Choosing N-representability conditions beyond P, Q and G: 9 electrons in 8 orbitals of Si₃⁻ as a straight chain with spacing 3.35 Å

Si₃⁻, as a straight chain with spacing 3.35 Å. It lies along z. We keep 9 electrons in 8 atom-centred combinations of ROHF/def2-SVP orbitals of the doublet, and freeze the other 34. They are 1 = s(Si1), 2 = s(Si3), 3 = px(Si1), 4 = px(Si3), 5 = py(Si2), 6 = py(Si1), 7 = py(Si3), 8 = px(Si2).

H = Σ h_pq E_pq + ½ Σ (pq|rs)(E_pq E_rs − δ_qr E_ps), where E_pq = a_p†a_q + b_p†b_q, and a and b annihilate up and down electrons. Our bounds are for this finite model, defined by these rounded integrals, with h_pq = h_qp, (pq|rs) = (qp|rs) = (rs|pq) and all others zero. All energies are in millihartree.
h11 = −1828, h22 = −1828, h33 = −1488, h44 = −1488, h55 = −1342, h66 = −1515, h77 = −1515, h88 = −1348, h12 = −11, h34 = 4, h38 = −7, h48 = −7, h56 = −2, h57 = −2, h67 = 7
(11|11) = 409, (11|22) = 76, (11|33) = 356, (11|44) = 76, (11|55) = 143, (11|66) = 368, (11|77) = 77, (11|88) = 143, (22|22) = 409, (22|33) = 76, (22|44) = 356, (22|55) = 143, (22|66) = 77, (22|77) = 368, (22|88) = 143, (33|33) = 349, (33|44) = 77, (33|55) = 145, (33|66) = 318, (33|77) = 78, (33|88) = 147, (44|44) = 349, (44|55) = 145, (44|66) = 78, (44|77) = 318, (44|88) = 147, (55|55) = 345, (55|66) = 148, (55|77) = 148, (55|88) = 318, (66|66) = 370, (66|77) = 78, (66|88) = 147, (77|77) = 370, (77|88) = 147, (88|88) = 373
(13|13) = 75, (16|16) = 79, (24|24) = 75, (27|27) = 79, (36|36) = 20, (38|38) = 1, (47|47) = 20, (48|48) = 1, (56|56) = 1, (57|57) = 1, (58|58) = 20
(11|34) = −1, (11|38) = −3, (11|48) = −1, (11|56) = −7, (11|67) = −1, (22|34) = −1, (22|38) = −1, (22|48) = −3, (22|57) = −7, (22|67) = −1, (33|12) = 1, (33|38) = −2, (33|48) = −1, (33|56) = −4, (33|67) = −1, (44|12) = 1, (44|38) = −1, (44|48) = −2, (44|57) = −4, (44|67) = −1, (55|12) = 3, (55|38) = −3, (55|48) = −3, (55|56) = −3, (55|57) = −3, (55|67) = 1, (66|12) = 1, (66|38) = −1, (66|48) = −1, (66|56) = −6, (66|67) = −1, (77|12) = 1, (77|38) = −1, (77|48) = −1, (77|57) = −6, (77|67) = −1, (88|12) = 3, (88|38) = −4, (88|48) = −4, (88|56) = −3, (88|57) = −3, (88|67) = 1
(13|18) = −2, (13|24) = 1, (15|16) = −3, (16|17) = −1, (16|27) = 1, (24|28) = −2, (25|27) = −3, (26|27) = −1, (36|58) = 1, (38|56) = 1, (47|58) = 1, (48|57) = 1

How cheaply can we bound the energy E of the lowest doublet to within 3? The variational 2-RDM (two-electron reduced density matrix) lower bound, or bootstrap, is a semidefinite program. Its unknowns are the one- and two-body moments (expectation values), and it minimizes ⟨H⟩ under conditions that the true state meets. The moments that it finds, the minimizer, need not be those of any state. They can be taken real, and averaged over spin rotations and the changes of orbitals' signs that leave H unchanged. For an open shell, averaging over rotations makes the program smaller but the bound weaker. We start with the sum rules ⟨N⟩ = 9, ⟨E_pq N⟩ = 9⟨E_pq⟩ and ⟨S²⟩ = ¾, and with ⟨O†O⟩ ≥ 0 for every O that removes two electrons (the P condition), adds two (Q) or moves one (G). At each step we try further conditions, going on to larger ones, up to a limit, if none gains much. We shortlist them by their results, and from that list keep the cheapest that meets the target, or else the cheapest that gains at least three quarters as much as the best.

For orbital 1, say, α1 = a1†a1, β1 = b1†b1, α1′ = 1 − α1, n1 = E11, m1 = 2 − n1, q1 = n1 − 1, S1 is its spin, and z1, s1 and d1 project on zero, single and double occupation. A configuration lists the number of electrons in each orbital. The upper bound comes from a trial state, here the lowest doublet eigenvector, at −8296.53. Its main configurations, with their weights rounded down, are 22110111 78.0%, 22111101 6.5%, 22111011 6.5%, 22100112 1.8%, 22010112 1.8%, 22121100 1.3%. Numbers are computed in floating point unless they are called proved. Proved bounds are rounded outwards. Unproved energies and gains can be off by 1 in their last digit, as we round them so that they add up. Working uses the printed numbers, an expectation value given without working uses the unrounded moments, and a 0 may be a small number rounded.

Step 1. P, Q and G give −8332.45, which leaves a gap of 35.92. We show a few of the moments, rounded, in units of 10⁻³. We mostly pick ones that differ a lot from the trial state's, or that a test below depends on.
moment | meaning | trial state | minimizer
d5 | py(Si2) doubly occupied | 6 | 19
n5 | electrons in py(Si2) | 179 | 770
n5q8 | electrons in py(Si2) times excess electrons in px(Si2) | −32 | −337
S6·S7 | spin correlation of py(Si1) and py(Si3) | −314 | 92
E83 | an electron from px(Si1) to px(Si2) | 246 | 337
E83m3 | an electron from px(Si1) to px(Si2), times holes in px(Si1) | 146 | 243
E83n8 | an electron from px(Si1) to px(Si2), times electrons in px(Si2) | 145 | 90
Against the trial state, the minimizer changes the terms of H that move no electrons by −10.4. Among the others, it saves most on moving an electron from px(Si1) to px(Si2) (−3.6), then an electron from px(Si3) to px(Si2) (−3.6), then an electron from py(Si1) to py(Si2) (−3.4).

To find the numbered tests, we scan thousands of simple inequalities at the minimizer, and pick a few that it breaks, favouring short ones with a large estimated gain.

(1) X = n5 + q8, the electrons in py(Si2) and px(Si2) less 1, takes integer values, so X² ≥ X.
⟨X⟩ = ⟨n5 + q8⟩ = 770 + (−229) = 541
⟨X²⟩ = ⟨1 + n5 + 2 d5 − s8 + 2 n5q8⟩ = 1000 + 770 + 2(19) − 741 + 2(−337) = 393
⟨½X(X − 1)⟩ = ½(393) − ½(541) = −74, which is impossible. The trial state gives 13. Mixing in 74/87 ≈ 85% of the trial state would repair it, so alone it can close at most that much of the gap.

Erdahl's T1 condition is ⟨O†O + OO†⟩ ≥ 0 for any sum O of products of three annihilators. The three-body terms cancel.
(2) This tests the amplitude for moving an electron from px(Si1) to px(Si2) with the T1 operators u = a3b3a8 and v = a3a8b8, writing (u,v) for ⟨u†v + vu†⟩.
(u,u) = ⟨α3β3α8 + α3′β3′α8′⟩ = ⟨1 − α3 − β3 − α8 + α3β3 + α3α8 + β3α8⟩ = 1000 − 438 − 438 − 385 + 11 + 27 + 253 = 30
(v,v) = ⟨α3α8β8 + α3′α8′β8′⟩ = ⟨1 − α3 − α8 − β8 + α3α8 + α3β8 + α8β8⟩ = 1000 − 438 − 385 − 385 + 27 + 253 + 15 = 87
(u,v) = ⟨b8†b3 − b8†b3α3 − b8†b3α8⟩ = 169 − 47 − 45 = 77
For O = 3u − 2v, (O,O) = 9(30) + 4(87) − 12(77) = −306, which is impossible. The trial state gives 91.

T2 is like T1, but for products of a creator followed by two annihilators. Braces limit O to some orbitals. Three sets in braces give the orbitals for each of O's three factors. Doublet or quartet limits O to that spin. We can ask that a few orbitals have a positive reduced density matrix, with only the electron numbers and spins that the other orbitals can complete. Its higher moments are new unknowns, shared with any other condition on those orbitals.
A condition's cost is its number of Lagrange multipliers: one for an equation or inequality, and r(r + 1)/2 for each spin block with r rows, which makes 6304 for P, Q and G. Its least eigenvalue is that of its matrix at the current minimizer, in the moments' units, with a row for each distinct product of operators. Its gain is the rise in the bound when we add it and solve again. A density matrix has a row for each allowed state. Higher moments are chosen to make the least eigenvalue as large as possible, even where kept conditions share them.
To search for good orbitals for a type of condition, we estimate the gains of many choices, solve with up to three of the most promising, and list the best. Other candidates may just take the orbitals of a numbered test. In all we solve with 13 conditions, and list 8.
condition | cost | least eigenvalue | gain
(1) alone | 1 | – | 7.75
density matrix of {3,8} | 15 | −7.8 | 0.43
density matrix of {5,8} | 15 | −9.3 | 7.75
density matrix of {4,7,8} | 105 | −2.0 | 3.19
doublet T1 on {3,5,6,8} | 210 | −37 | 0.53
T2 on {5,6,7} | 423 | −23 | 0.08
quartet T2 on {4,5,6,7,8}†{3,7,8}{4,7,8} | 465 | −47 | 0.29
T1 on {3,8}{3,4,8}{3,5,6,7,8} | 520 | −81 | 0.96
We keep (1) alone, and the gap falls to 28.17.

Step 2.
moment | meaning | trial state | minimizer
n5 | electrons in py(Si2) | 179 | 840
q4 | excess electrons in px(Si3) | −1 | −140
q4q7 | excess electrons in px(Si3) times excess electrons in py(Si3) | −15 | −73
S6·S7 | spin correlation of py(Si1) and py(Si3) | −314 | 73
E56 | an electron from py(Si1) to py(Si2) | 267 | 442

(3) X = m2 − q4 − q7, or 4 less the electrons in s(Si3), px(Si3) and py(Si3), takes integer values, so X² ≥ X.
⟨X⟩ = ⟨m2 − q4 − q7⟩ = 19 − (−140) − (−161) = 320
⟨X²⟩ = ⟨2 + m2 + 2 z2 − s4 − s7 − 2 m2q4 − 2 m2q7 + 2 q4q7⟩ = 2000 + 19 + 2(9) − 820 − 805 − 2(10) − 2(18) + 2(−73) = 210
⟨½X(X − 1)⟩ = ½(210) − ½(320) = −55, which is impossible. The trial state gives 4.9.

(4) X = α4 + β4 + α7 + β7 − α2′ − 1 takes integer values, so X(X − 1) ≥ 0.
⟨½X(X − 1)⟩ = ⟨1 + 2 α2′ − α4 − β4 − α7 − β7 − α2′α4 − α2′β4 − α2′α7 − α2′β7 + α4β4 + α4α7 + β4α7 + α4β7 + β4β7 + α7β7⟩ = 1000 + 2(9) − 430 − 430 − 420 − 420 − 6 − 8 − 9 − 9 + 20 + 204 + 110 + 110 + 204 + 17 = −49, which is impossible. The trial state gives 5.1.

We solve with 13 conditions, and list 8.
condition | cost | least eigenvalue | gain
T1 on {3,4,8} | 37 | −57 | 0.79
(3) for every choice of orbitals | 56 | – | 8.04
density matrix of {2,4,7} | 105 | −1.6 | 3.13
T1 on {3,4}{3,8}{1,4,8} | 130 | −57 | 0.91
(4) for every choice of orbitals | 168 | – | 6.51
T2 on {5,6,7} | 423 | −29 | 0.14
quartet T2 on {3,5,6,7,8}†{3,6,8}{4,6,8} | 465 | −33 | 0.15
doublet T1 on {3,8}{3,4,8}{4,5,6,7,8} | 528 | −57 | 1.32
We keep (3) for every choice of orbitals, and the gap falls to 20.13.

Step 3.
moment | meaning | trial state | minimizer
n5 | electrons in py(Si2) | 179 | 670
n5q6 | electrons in py(Si2) times excess electrons in py(Si1) | −90 | −138
S6·S7 | spin correlation of py(Si1) and py(Si3) | −314 | 3
E56 | an electron from py(Si1) to py(Si2) | 267 | 441
E43E84 | electrons from px(Si1) to px(Si3) and from px(Si3) to px(Si2) | −124 | 100

(5) X = n5 + q6 + q7 − m1, the electrons in s(Si1), py(Si2), py(Si1) and py(Si3) less 4, takes integer values, so X² ≥ X.
⟨X⟩ = ⟨n5 + q6 + q7 − m1⟩ = 670 + (−85) + (−85) − 11 = 489
⟨X²⟩ = ⟨2 + m1 + n5 + 2 z1 + 2 d5 − s6 − s7 − 2 m1n5 − 2 m1q6 − 2 m1q7 + 2 n5q6 + 2 n5q7 + 2 q6q7⟩ = 2000 + 11 + 670 + 2(5) + 2(32) − 867 − 867 − 2(10) − 2(9) − 2(4) + 2(−138) + 2(−138) + 2(−8) = 407
⟨½X(X − 1)⟩ = ½(407) − ½(489) = −41, which is impossible. The trial state gives 3.4.

(6) This tests the amplitude for moving an electron from px(Si1) to px(Si2) with the T1 operators u = a3b3a4, v = a3a4b4, w = a3b4a8 and x = b3a4a8.
(u,u) = ⟨α3β3α4 + α3′β3′α4′⟩ = ⟨1 − α3 − β3 − α4 + α3β3 + α3α4 + β3α4⟩ = 54
(v,v) = ⟨α3α4β4 + α3′α4′β4′⟩ = ⟨1 − α3 − α4 − β4 + α3α4 + α3β4 + α4β4⟩ = 54
(w,w) = ⟨α3β4α8 + α3′β4′α8′⟩ = ⟨1 − α3 − β4 − α8 + α3β4 + α3α8 + β4α8⟩ = 240
(x,x) = ⟨β3α4α8 + β3′α4′α8′⟩ = ⟨1 − β3 − α4 − α8 + β3α4 + β3α8 + α4α8⟩ = 240
(u,v) = ⟨b4†b3 − b4†b3α3 − b4†b3α4⟩ = −1
(u,w) = ⟨a8†b4†b3a4⟩ = 96
(u,x) = ⟨−a8†a3 + a8†a3β3 + a8†a3α4⟩ = −95
(v,w) = ⟨a8†a4 − a8†a4α3 − a8†a4β4⟩ = 95
(v,x) = ⟨−a8†b3†b4a3⟩ = −96
(w,x) = ⟨−a3†b4†b3a4⟩ = −40
For O = 2u + 2v − w + x, (O,O) = 4(54) + 4(54) + 240 + 240 + 8(−1) − 4(96) + 4(−95) − 4(95) + 4(−96) − 2(−40) = −544, which is impossible. The trial state gives 651.

T2′ extends T2 by letting each of its two squares add its own single annihilators, on any of the same orbitals, to O.
We solve with 24 conditions, and list 12. From a long list like this one we also drop some at random, but never the best of all.
condition | cost | least eigenvalue | gain
(5) alone | 1 | – | 0.28
T1 on {3}{3,4}{4,8} | 16 | −56 | 0.22
T1 on {3,4,8} | 37 | −58 | 0.43
T2 on {2,4} | 39 | −1.6 | 0.04
doublet T1 on {5,7}{5,7}{2,3,4,8} | 136 | −40 | 0.74
T1 on {3,5,6,8} | 220 | −43 | 0.90
density matrices of {1,2,4}, {2,4,7}, {3,4,8} and {5,6,7} | 420 | −5.4 | 1.94
T1 on {2,4,5,7,8} | 875 | −44 | 1.20
density matrix of {3,5,6,8} | 944 | −0.90 | 4.55
quartet T2 on {3,5,6,7,8}†{3,5,6,8}{4,5,6,8} | 1275 | −32 | 0.41
T1 on {3,4,5,6,7,8} | 2695 | −76 | 3.49
T2′ on {3,4,6,8}†{3,4,5,8}{3,4,5,8} | 3075 | −56 | 0.81
We keep the density matrix of {3,5,6,8}, and the gap falls to 15.58.

Step 4.
moment | meaning | trial state | minimizer
n5 | electrons in py(Si2) | 179 | 669
q8 | excess electrons in px(Si2) | 2 | −335
S5·S6 | spin correlation of py(Si2) and py(Si1) | −43 | −279
E57 | an electron from py(Si3) to py(Si2) | 267 | 464
E84m4 | an electron from px(Si3) to px(Si2), times holes in px(Si3) | 146 | 298
Against the trial state, the minimizer changes the terms of H that move no electrons by +21.9. Among the others, it saves most on moving an electron from py(Si3) to py(Si2) (−8.9), then an electron from px(Si3) to px(Si2) (−8.7), then an electron from py(Si1) to py(Si2) (−6.3).

(7) X = −q3 − q4 − q8, or 3 less the electrons in px(Si1), px(Si3) and px(Si2), takes integer values, so X² ≥ X.
⟨X⟩ = ⟨−q3 − q4 − q8⟩ = −(−56) − (−72) − (−335) = 463
⟨X²⟩ = ⟨3 − s3 − s4 − s8 + 2 q3q4 + 2 q3q8 + 2 q4q8⟩ = 3000 − 882 − 850 − 621 + 2(−16) + 2(−51) + 2(−67) = 379
⟨½X(X − 1)⟩ = ½(379) − ½(463) = −42, which is impossible. The trial state gives 2.8.

(8) This tests the amplitude for moving an electron from px(Si3) to px(Si2) with the T1 operators u = a4b4a8 and v = a4a8b8.
(u,u) = ⟨α4β4α8 + α4′β4′α8′⟩ = ⟨1 − α4 − β4 − α8 + α4β4 + α4α8 + β4α8⟩ = 1000 − 464 − 464 − 333 + 39 + 31 + 232 = 41
(v,v) = ⟨α4α8β8 + α4′α8′β8′⟩ = ⟨1 − α4 − α8 − β8 + α4α8 + α4β8 + α8β8⟩ = 1000 − 464 − 333 − 333 + 31 + 232 + 22 = 155
(u,v) = ⟨b8†b4 − b8†b4α4 − b8†b4α8⟩ = 238 − 89 − 47 = 102
For O = 2u − v, (O,O) = 4(41) + 155 − 4(102) = −89, which is impossible. The trial state gives 25.1.

We solve with 14 conditions, and list 9.
condition | cost | least eigenvalue | gain
(8) with any coefficients | 3 | −18 | 0.12
(7) for every choice of orbitals | 56 | – | 0.24
(8) for every choice of orbitals | 56 | – | 0.21
T1 on {4,7,8}{3,4,5,7}{3,5,7,8} | 796 | −63 | 1.56
density matrix of {4,5,7,8} | 944 | −1.2 | 4.49
quartet T2 on {5,6,7}†{3,5,6,7,8}{4,5,6,7,8} | 1035 | −34 | 0.20
T2 on {4,5,7,8} | 2380 | −51 | 1.05
T1 on {1,2,4,5,6,7,8} | 6958 | −59 | 2.13
T2 on {3,4,5,7,8}†{4,5,7,8}{4,5,6,7,8} | 8535 | −57 | 2.01
We keep the density matrix of {4,5,7,8}, and the gap falls to 11.09.

Step 5. The unit is now 10⁻⁴.
moment | meaning | trial state | minimizer
n5 | electrons in py(Si2) | 1789 | 6640
s8 | px(Si2) singly occupied | 9205 | 6175
S5·S6 | spin correlation of py(Si2) and py(Si1) | −425 | −2576
S6·S7 | spin correlation of py(Si1) and py(Si3) | −3137 | −224
E56 | an electron from py(Si1) to py(Si2) | 2668 | 4159

(9) While py(Si2) holds one electron, the other orbitals have spin 0 or 1, to make ½ in all. Then S5·S = ½(S² + S5² − (S − S5)²) is ¾ or −¼. So S5·S ≥ −¼ s5.
⟨S5·S⟩ = ⟨¾ s5 + S1·S5 + S2·S5 + S3·S5 + S4·S5 + S5·S6 + S5·S7 + S5·S8⟩ = ¾(5856) + 0 + 0 + (−1047) + (−1047) + (−2576) + (−2576) + 323 = −2531
⟨¼ s5 + S5·S⟩ = ¼(5856) + (−2531) = −1067, which is impossible. The trial state gives 449. So alone it can close at most 1067/1516 ≈ 70% of the gap.

(10) Let T = S5 + S8, the spin of py(Si2) and px(Si2), and R = S − T. They must couple to spin ½, so T·S = ½(S² + T² − R²) is 0 if T² = 0, and otherwise has these ranges: T² = ¾, −¼ to ¾; T² = 2, −½ to 1. So 1 + 2 T² + 10 T·S ≥ 0.
⟨T²⟩ = ⟨¾ s5 + ¾ s8 + 2 S5·S8⟩ = ¾(5856) + ¾(6175) + 2(323) ≈ 9669
⟨T·R⟩ = ⟨S1·S5 + S2·S5 + S3·S5 + S4·S5 + S5·S6 + S5·S7 + S1·S8 + S2·S8 + S3·S8 + S4·S8 + S6·S8 + S7·S8⟩ = 0 + 0 + (−1047) + (−1047) + (−2576) + (−2576) + (−1) + (−1) + (−2547) + (−2547) + (−1044) + (−1044) = −14430
With T·S = T² + T·R, ⟨1 + 2 T² + 10 T·S⟩ = ⟨1 + 12 T² + 10 T·R⟩ = 10000 + 12(9669) + 10(−14430) = −18272, which is impossible. The trial state gives 3938. So alone it can close at most 18272/22210 ≈ 82% of the gap.

We solve with 15 conditions, and list 12.
condition | cost | least eigenvalue | gain
(9) alone | 1 | – | 0.18
(10) alone | 1 | – | 0.45
(9) for every choice of orbitals | 8 | – | 0.46
(10) for every choice of orbitals | 28 | – | 0.45
density matrices of {1,2,3}, {1,2,6}, {1,2,7} and {5,6,7} | 420 | −47 | 0.35
density matrix of {5,6,7,8} | 944 | −12 | 1.76
quartet T2 on {3,4,5,6,7,8} | 4095 | −549 | 0.80
T1 on {1,2,4,5,6,7,8} | 6958 | −289 | 0.46
T1 on {1,3,5,6,7}{1,3,5,6,7}{2,3,4,5,6,7,8} | 7490 | −667 | 0.59
T2′ on {3,5,6,7,8}†{3,4,7}{4,5,6,7,8} | 11983 | −939 | 0.82
all of T1 | 15792 | −682 | 0.73
T2′ on {3,4,5,6,7,8}†{3,4,5,6,8}{3,4,5,7,8} | 27531 | −1336 | 2.17
We keep the density matrix of {5,6,7,8}, and the gap falls to 9.33.

Step 6.
moment | meaning | trial state | minimizer
q8 | excess electrons in px(Si2) | 21 | −2554
s8 | px(Si2) singly occupied | 9205 | 6820
S3·S8 | spin correlation of px(Si1) and px(Si2) | −2926 | −3037
S6·S7 | spin correlation of py(Si1) and py(Si3) | −3137 | 95
E83 | an electron from px(Si1) to px(Si2) | 2464 | 4032

(11) While px(Si2) holds one electron, the other orbitals have spin 0 or 1, to make ½ in all. Then S8·S = ½(S² + S8² − (S − S8)²) is ¾ or −¼. So S8·S ≥ −¼ s8.
⟨S8·S⟩ = ⟨¾ s8 + S1·S8 + S2·S8 + S3·S8 + S4·S8 + S5·S8 + S6·S8 + S7·S8⟩ = ¾(6820) + 0 + 0 + (−3037) + (−3037) + 235 + (−1461) + (−1461) = −3646
⟨¼ s8 + S8·S⟩ = ¼(6820) + (−3646) = −1941, which is impossible. The trial state gives 25.1.

We solve with 6 conditions, and list 5.
condition | cost | least eigenvalue | gain
(11) alone | 1 | – | 0.46
(11) for every choice of orbitals | 8 | – | 0.64
density matrix of {1,2,6,7} | 944 | −1.3 | 0.39
doublet T1 | 14196 | −940 | 0.50
T2 on {3,4,5,6,7,8} | 27531 | −1230 | 0.90
We keep T2 on {3,4,5,6,7,8}, and the gap falls to 8.43.

Step 7.
moment | meaning | trial state | minimizer
n5 | electrons in py(Si2) | 1789 | 5793
z1 | s(Si1) empty | 19 | 91
S6·S7 | spin correlation of py(Si1) and py(Si3) | −3137 | −907
E83 | an electron from px(Si1) to px(Si2) | 2464 | 3870
E31E42 | electrons from s(Si1) to px(Si1) and from s(Si3) to px(Si3) | −20 | −1056
Against the trial state, the minimizer changes the terms of H that move no electrons by +21.9. Among the others, it saves most on moving an electron from px(Si1) to px(Si2) (−5.4), then an electron from px(Si3) to px(Si2) (−5.4), then an electron from py(Si1) to py(Si2) (−5.2).

(12) This tests the amplitude for moving two electrons from s(Si1) and s(Si3) to px(Si1) and px(Si3) with the T2 operators u = b1†a1a2, v = b1†a3a4 and w = b1†a6a7.
(u,u) = ⟨α1β1′α2 + α1′β1α2′⟩ = ⟨β1′ − α1′β1′ + α1′α2′ − β1′α2′⟩ = 0
(v,v) = ⟨β1′α3α4 + β1α3′α4′⟩ = ⟨1 − β1′ − α3 − α4 + β1′α3 + β1′α4 + α3α4⟩ = 2522
(w,w) = ⟨β1′α6α7 + β1α6′α7′⟩ = ⟨1 − β1′ − α6 − α7 + β1′α6 + β1′α7 + α6α7⟩ = 2750
(u,v) = ⟨a3†a4†a2a1⟩ = −243
(u,w) = ⟨a6†a7†a2a1⟩ = −241
(v,w) = ⟨a6†a7†a4a3⟩ = 51
For O = 16u + v + w, (O,O) = 256(0) + 2522 + 2750 + 32(−243) + 32(−241) + 2(51) = −10114, which is impossible. The trial state gives 3841. So alone it can close at most 10114/13955 ≈ 72% of the gap.

condition | cost | least eigenvalue | gain
(12) alone | 1 | – | 0.13
(11) for every choice of orbitals | 8 | – | 0.17
T2 on {1}†{1,3,6}{2,4,7} | 216 | −46 | 0.26
quartet T2 on {2}†{1,3,4,5,6,7,8}{2,3,4,5,6,7,8} | 406 | −55 | 0.22
all of T1 | 15792 | −76 | 0.30
T2 on {1,2,3,4,6,7} | 27531 | −51 | 0.32
We keep T2 on {1}†{1,3,6}{2,4,7}, and the gap falls to 8.17.

Step 8.
moment | meaning | trial state | minimizer
n5 | electrons in py(Si2) | 1789 | 5800
m2q7 | holes in s(Si3) times excess electrons in py(Si3) | 31 | 175
S6·S7 | spin correlation of py(Si1) and py(Si3) | −3137 | −868
E57 | an electron from py(Si3) to py(Si2) | 2668 | 3770
E83 | an electron from px(Si1) to px(Si2) | 2464 | 3861

(13) This tests the amplitude for moving an electron from py(Si3) to py(Si2) with the T1 operators u = a2a7b7, v = a2a5b5, w = a2a5b7 and x = a2b5a7.
(u,u) = ⟨α2α7β7 + α2′α7′β7′⟩ = ⟨α2′ − α2′α7 − α2′β7 + α7β7⟩ = 136
(v,v) = ⟨α2α5β5 + α2′α5′β5′⟩ = ⟨α2′ − α2′α5 − α2′β5 + α5β5⟩ = 371
(w,w) = ⟨α2α5β7 + α2′α5′β7′⟩ = ⟨α2′ − α2′α5 − α2′β7 + α5β7⟩ = 1737
(x,x) = ⟨α2β5α7 + α2′β5′α7′⟩ = ⟨α2′ − α2′β5 − α2′α7 + β5α7⟩ = 1736
(u,v) = ⟨a5†b5†b7a7⟩ = 138
(u,w) = ⟨−a5†a7α2′ + a5†a7β7⟩ = 511
(u,x) = ⟨b5†b7α2′ − b5†b7α7⟩ = −509
(v,w) = ⟨−b5†b7α2′ + b5†b7α5⟩ = 533
(v,x) = ⟨a5†a7α2′ − a5†a7β5⟩ = −536
(w,x) = ⟨−a5†b7†b5a7⟩ = −1296
For O = 5u + v − w + x, (O,O) = 25(136) + 371 + 1737 + 1736 + 10(138) − 10(511) + 10(−509) − 2(533) + 2(−536) − 2(−1296) = −1122, which is impossible. The trial state gives 430. So alone it can close at most 1122/1552 ≈ 72% of the gap.

We solve with 7 conditions, and list 6.
condition | cost | least eigenvalue | gain
(13) alone | 1 | – | 0.06
T1 on {2}{5,7}{5,7} | 11 | −40 | 0.06
density matrix of {2,4,7,8} | 944 | −0.89 | 3.03
doublet T1 | 14196 | −64 | 0.27
all of T1 | 15792 | −64 | 0.27
T2 on {1,2,3,4,6,7} | 27531 | −15 | 0.06
We keep the density matrix of {2,4,7,8}, and the gap falls to 5.14.

We stop here, at our limit of eight steps.

These eight additions cost 31580, and fall short of the target. Leaving out each addition in turn would lose 0.00, 1.78, 1.91, 2.26, 0.87, 0.75, 0.16 and 3.03. For comparison, P, Q and G would leave 31.67 with all of T1 at a cost of 15792, or 27.03 with all of T2′ at a cost of 164856.

For the member of the multiplet with Sz = S, which S₊ annihilates, instead of the average over rotations, P, Q and G alone would cost 18200 and leave an energy gap of 34.31.

For the conditions that we kept, the Lagrange multipliers write H as a constant plus terms with nonnegative expectation values (a sum-of-squares certificate, too long to print). Rounding them and the trial state, checking in exact arithmetic and rounding the result outwards proves −8301.67 ≤ E ≤ −8296.52.
Evaluating the certificate in the trial state shows where the remaining gap is, rounded so as to add up: 0.24 in P, 0.58 in Q, 0.60 in G, 0.63 in (3) for every choice of orbitals, 0.87 in the density matrix of {3,5,6,8}, 0.55 in the density matrix of {4,5,7,8}, 0.44 in the density matrix of {5,6,7,8}, 1.08 in T2 on {3,4,5,6,7,8}, 0.03 in T2 on {1}†{1,3,6}{2,4,7} and 0.12 in the density matrix of {2,4,7,8}. The other condition has under 0.01.